Lower bounds from spin-reflection positivity for a C₁₂H₁₂ hydrocarbon with one square in the Pariser–Parr–Pople model

The molecule is C₁₂H₁₂, with the SMILES C=CC(C=C)=CC1=C(C=C)C=C1. Its 12 carbons, numbered in that order, have one π orbital each, and the 12 bonds are 1–2–3–4–5, 6–7–8–9–10, 11–12, 3–6, 7–12 and 8–11. The Hamiltonian is H = −Σ tᵢⱼhᵢⱼ + U Σ nᵢ↑nᵢ↓ + Σ Vᵢⱼ(nᵢ − 1)(nⱼ − 1), where hᵢⱼ = Σσ (c†ᵢσ cⱼσ + h.c.) hops along a bond. The hopping tᵢⱼ is 2.6 eV on 1–2, 3–6, 4–5 and 9–10, 2.2 eV on 2–3, 3–4, 6–7 and 8–9, and 2.4 eV on the other bonds, with U = 11.26 eV. The geometry is idealized as flat, with bonds of 1.4 Å, regular rings, radial bonds from the rings and 120° angles in the chains; 1–2–3–4, 6–3–4–5, 2–3–6–7, 3–6–7–8 and 7–8–9–10 are trans. The last sum has each pair of atoms once. At r Å apart, Vᵢⱼ is Ohno's form U/√(1 + (Ur/14.4)²) rounded to 0.01 eV, which at the shortest distances gives 7.59 eV at 1.40 Å, 6.11 eV at 1.98 Å and 5.25 eV at 2.425 Å.

E(M) is the lowest energy of this finite lattice model with 12 π electrons and Sᶻ = M, that is, with total spin at least M. We certify these energies and the spin gap.

Bounds are rounded outwards (lower ones down, upper ones up), unless marked ≈. Differences and percentages come from the printed numbers, and errors marked < are rounded up.

Atoms 1, 3, 5, 7, 9 and 11 form one sublattice, against six in the other, and we start from half the difference, M = 0. Exchange particles and holes for the down spins, with a sign on one sublattice. A state becomes a 924×924 matrix W, indexed by the occupations a of six up electrons and b of six down holes. H acts as L(W) = TW + WT + D∘W, where T is the spinless hopping, ∘ multiplies entries, and D(a, b) = ½Σᵢⱼ Vᵢⱼ(aᵢ − bᵢ)(aⱼ − bⱼ) with Vᵢᵢ = 11.26 eV. Moving one electron from atom 1 to 2 costs D = 11.26 − 7.59 = 3.67 eV. The matrix V has no eigenvalue below 1.69 eV, so the cross term −a·Vb is minus a Gram matrix.

Replacing a Hermitian W by |W| can't raise that term and changes no other, so some lowest state has W₀ ⪰ 0 (Lieb). If W ≻ 0 and L(W) ⪰ eW, then E(0) tr(W₀W) = tr(W₀L(W)) ≥ e tr(W₀W). This matrix form of Barta's bound needs only 924×924 factorizations for 853,776 amplitudes. The Hückel levels are ±5.517, ±4.513, ±2.898, ±2.600, ±1.863 and 0 (twice) eV. W = 1 has L(W) = 2T, so the lowest six give e ≈ 2×(−17.391) = −34.782 eV. The best determinant found gives −23.52265 eV and a converged Lanczos vector −25.03567 eV. Errors below are measured from the latter, as shares of the correlation energy between the two, 1.51302 eV.

The matrix exp(−βT) is a projected spin-density-wave state, and multiplying its entries by exp(−gD), a Jastrow factor, keeps it positive (β and g are in 1/eV). With tr W² = 1 and δ = 10⁻⁷ added to the diagonal, the largest e and the Rayleigh quotient bracket E(0) (a dash is below −100):

β | g = 0 | g = 0.02 | g = 0.05 | g = 0.07 | g = 0.1
0.3 | [−36, −22.6] | [−27.6, −22.3] | [−26.8, −21.7] | [−27.1, −21.1] | [−27.7, −20.2]
0.5 | [–, −23.7] | [−72, −24.07] | [−28.8, −24.20] | [−25.93, −24.08] | [−26.6, −23.6]
0.7 | [–, −23.5] | [–, −24.09] | [−44, −24.60] | [−28.5, −24.70] | [−26.8, −24.55]
1.5 | [–, −22.7] | [–, −23.5] | [−70, −24.37] | [−51, −24.68] | [−39, −24.81]
3 | [–, −22.5] | [–, −23.3] | [−94, −24.26] | [−83, −24.59] | [−74, −24.76]
10 | [–, −22.5] | [–, −23.3] | [–, −24.25] | [–, −24.59] | [–, −24.76]

The best lower bound here, at β = 0.5 and g = 0.07, errs by 59%, and the best upper bound, at β = 1.5 and g = 0.1, by 15%. The latter state's own lower bound is worse than that of W = 1. Lanczos vectors grown from W = 1 needn't be positive, so δ is tuned for their lower bounds.

steps | least eigenvalue of W | δ | E(0) ≥ | error | E(0) ≤ | error
4 | −0.03 | 0.1 | −29.81 | 316% | −19.897 | 340%
8 | −0.01 | 0.1 | −26.76 | 114% | −24.512 | 35%
12 | −0.007 | 0.03 | −27.85 | 186% | −24.986 | 3.3%
16 | −6×10⁻⁴ | 0.003 | −26.18 | 76% | −25.0308 | 0.32%
24 | −9×10⁻⁵ | 0.001 | −25.60 | 37% | −25.03560 | 0.0046%
32 | −10⁻⁵ | 10⁻⁴ | −25.063 | 1.8% | −25.03567 | <0.0007%

After 104 Lanczos steps, W's eigenvalues begin 0.651, 0.645, 0.143, 0.142 and 0.124, and 28 of the 924 are below 10⁻⁷. With δ = 10⁻⁹ it proves −25.03568 ≤ E(0) ≤ −25.03567 eV, in 14 s. Other sectors go the same way.

M | size of W | free electrons | E(M) ≥ | E(M) ≤ | E(M) − E(M − 1)
0 | 924 | −34.782 | −25.0357 | −25.0356 | –
1 | 792 | −34.782 | −24.7752 | −24.7751 | [0.2604, 0.2606]
2 | 495 | −31.056 | −21.8804 | −21.8803 | [2.8947, 2.8949]
3 | 220 | −25.856 | −18.2001 | −18.2000 | [3.6802, 3.6804]
4 | 66 | −20.060 | −14.0770 | −14.0769 | [4.1230, 4.1232]
5 | 12 | −11.034 | −7.7154 | −7.7153 | [6.3615, 6.3617]
6 | 1 | 0.000 | 0.0000 | 0.0000 | [7.7153, 7.7154]

So the ground state is a singlet, and the lowest state of higher spin is 0.2604 to 0.2606 eV above it, against 0.000 eV for free electrons.